Error bounds on the quadrupole moment Θ_xx of divinylborane

Divinylborane, C₄H₇B, is the planar all-trans zigzag CH₂–CH–BH–CH–CH₂, numbered 1 to 5 in that order. Its chain bonds lie in the yz plane at ±30° to +y, with the even atoms towards +z, and all its angles are 120°. Its bonds, and their symmetric copies, are C1–C2 = 1.35, C2–B3 = 1.55, C–H = 1.09 and B–H = 1.19 Å. Ĥ is the Coulomb Hamiltonian of 4 π electrons (32 more are frozen) in 5 orbitals: π₁² π₂² of Hartree–Fock (RHF) in cc-pVDZ, and the 3 virtual π combinations closest to the STO-3G space. Its rounded integrals define a finite-basis problem, not the continuum one. Energies are in mEh, with totals counted from E(RHF) = −180.202 Eh. The Fock levels are π₁ −396 (25% each on C2 and C4), π₂ −359, π₃ 155 (48% on B3), π₄ 296 (26% each on C2 and C4) and π₅ 423 (41% on B3). Percentages are uncertified weights of orbitals on atoms and, below, of vectors in excitations i → a of the RHF determinant (only the largest are listed).

ψ is the lowest of 28 ¹A₁ states (in C₂v), and A is the quadrupole moment Θ_xx, ½Σq(3x² − r²) over all charges q, about the centre of nuclear charge (in ea₀²). Operators are projected on these states. Atomic orbitals are the valence STO-3G functions, projected on the active orbitals and Löwdin-orthogonalized. Enclose ⟨A⟩ in ψ from the means E, a and standard deviations σ, Δ of Ĥ, A in trial states φ: the normalized Møller–Plesset wavefunctions through a given order. A sharp floor under the second level may be used. Bounds are rounded outwards. Widths are taken from the printed bounds; other table entries, intermediate steps and diagnostics use unrounded values.

As an exception, ratios quoted in the text come from the printed numbers. Bounds on sin θ and the margin after ± are rounded up, and the worst-case cos θ down.

The one-electron matrix of A has the rounded eigenvalues −1.26, 2.4, 2.46, 10.05, 10.14, and the nuclei and frozen electrons add −24.09. Filling the unrounded ones from either end with 2 pairs gives A₋ = −21.9 ≤ A ≤ A₊ = 16.3. Shell by shell, RHF gives −24.092 (nuclei and frozen electrons) + 2×4.160 (π₁) + 2×5.672 (π₂) ≈ −4.43. The determinant's Δ² = 2×4.19² (π₁ → π₃) + 2×3.79² (π₂ → π₄) + 2×0.976² (π₁ → π₅) ≈ 8.1², and its σ² = 190² is 25% π₁ π₂ → π₃ π₄, 23% π₁ π₂ → π₄ π₅ and 14% π₂² → π₄². The second ¹A₁ level (58% π₁ → π₃), rounded down, is β = 297. A verified Cholesky factorization of Ĥ − β plus a rank-one term proves that only ψ lies below it (this step needs the whole matrix, and is not timed below).

Write ψ = φ cos θ + χ sin θ, with χ ⊥ φ. Any admixture of levels above β adds to the spread of φ's energy, so (Temple, Eckart) tan θ ≤ σ/(β − E), which for order 1 is 84.67/(297 + 39.1): at worst, sin θ = 0.2443 and cos θ = 0.9696. If B ⪰ 0 has mean b in φ, Cauchy–Schwarz gives ⟨B⟩ ≥ ⟨ψ|B|φ⟩²/b ≥ (b cos θ − Δ sin θ)²/b for a positive bracket (Weinhold). Here a = −4.35 and Δ = 7.220. For B = A + 21.9 the bracket is 17.55×0.9696 − 7.220×0.2443 = 15.25, so ⟨A⟩ ≥ −21.9 + 15.25²/17.55 ≈ −8.7. For B = 16.3 − A the bracket is 20.65×0.9696 − 7.220×0.2443 = 18.26, so ⟨A⟩ ≤ 16.3 − 18.26²/20.65 ≈ 0.2. Without Δ, the bound a ± (A₊ − A₋) sin θ = −4.35 ± 9.34 is 2.1 times as wide.

The same steps for each trial state, with the milliseconds taken to find it, give:
φ | dimension | ms | E | σ | a | Δ | sin θ ≤ | lower | upper
RHF | 1 | <0.1 | 0.0 | 190 | −4.43 | 8.10 | 0.540 | −15.8 | 8.1
order 1 | 16 | <0.1 | −39.1 | 84.7 | −4.35 | 7.22 | 0.245 | −8.7 | 0.2
order 2 | 28 | <0.1 | −47.0 | 40.6 | −4.16 | 6.86 | 0.118 | −6.0 | −2.3
order 3 | 28 | 0.1 | −48.7 | 20.5 | −4.02 | 6.71 | 0.0592 | −4.9 | −3.1
order 4 | 28 | 0.1 | −49.1 | 10.5 | −3.93 | 6.64 | 0.0303 | −4.35 | −3.51
order 6 | 28 | 0.2 | −49.2 | 2.56 | −3.87 | 6.59 | 0.00740 | −3.97 | −3.77
order 8 | 28 | 0.2 | −49.2 | 0.517 | −3.859 | 6.59 | 0.00150 | −3.879 | −3.839

The RHF value, −4.4295, is first excluded by order 4, and order 8 proves that correlation in this space raises ⟨A⟩ by 0.550 to 0.591 ea₀². ⟨A⟩ is negative, as order 2 is the first to prove. The width at order 8 is 7.0% of 0.572, the distance from RHF's −4.430 to the uncertified true −3.858.

Diagonalization (uncertified) gives E₀ = −49.18 and ⟨A⟩ = −3.8578, and locates the slack. For some of the trial states, the table compares the bound on sin θ that an exact E₀ would allow with the true value, and then shows what the error χ is made of and how much it changes ⟨A⟩:
φ | E − E₀ | Eckart's √((E − E₀)/(β − E₀)) | true sin θ | χ | cosine of χ and (A − a)φ | linear term, sin 2θ ⟨χ, Aφ⟩ | ⟨A⟩ − a
order 1 | 10 | 0.18 | 0.12 | 86% doubles | 0.26 | 0.46 | 0.49
order 2 | 2.2 | 0.081 | 0.058 | 71% doubles | 0.38 | 0.30 | 0.30
order 3 | 0.52 | 0.039 | 0.027 | 57% doubles | 0.43 | 0.16 | 0.16
order 4 | 0.12 | 0.019 | 0.013 | 44% doubles | 0.45 | 0.075 | 0.076
order 6 | 0.0059 | 0.0042 | 0.0025 | 53% quadruples | 0.39 | 0.013 | 0.013

At order 2, the bound on sin θ is 2.0 times the truth: it allows for an error only 346 above E₀, while the root-mean-square excitation is 705.

With order 8's sin θ ≤ 0.00150, other observables are bounded too:
observable | range | RHF | a | Δ | lower | upper
π population of B3, the number of electrons in its atomic orbital | [0, 2] | 0.226 | 0.2121 | 0.425 | 0.2108 | 0.2134
electron repulsion, Σ1/r_ij over pairs of the 4 active electrons (in Eh) | [1.21, 2.6] | 1.4401 | 1.3479 | 0.175 | 1.3474 | 1.3485

Varying C1–C2, with new orbitals, order 8 gives:
C1–C2 | β − E | σ | sin θ ≤ | range | a | Δ | lower | upper
1.20 Å | 402 | 0.308 | 0.000767 | [−18.9, 15.4] | −2.369 | 6.07 | −2.378 | −2.359
1.35 Å | 346 | 0.517 | 0.00150 | [−21.9, 16.3] | −3.859 | 6.59 | −3.879 | −3.839
1.50 Å | 270 | 0.798 | 0.00296 | [−24.8, 17.7] | −5.107 | 7.07 | −5.149 | −5.064
1.60 Å | 223 | 1.02 | 0.00460 | [−26.7, 18.8] | −5.79 | 7.37 | −5.86 | −5.71

So ⟨A⟩ falls at each step from 1.20 Å to 1.60 Å.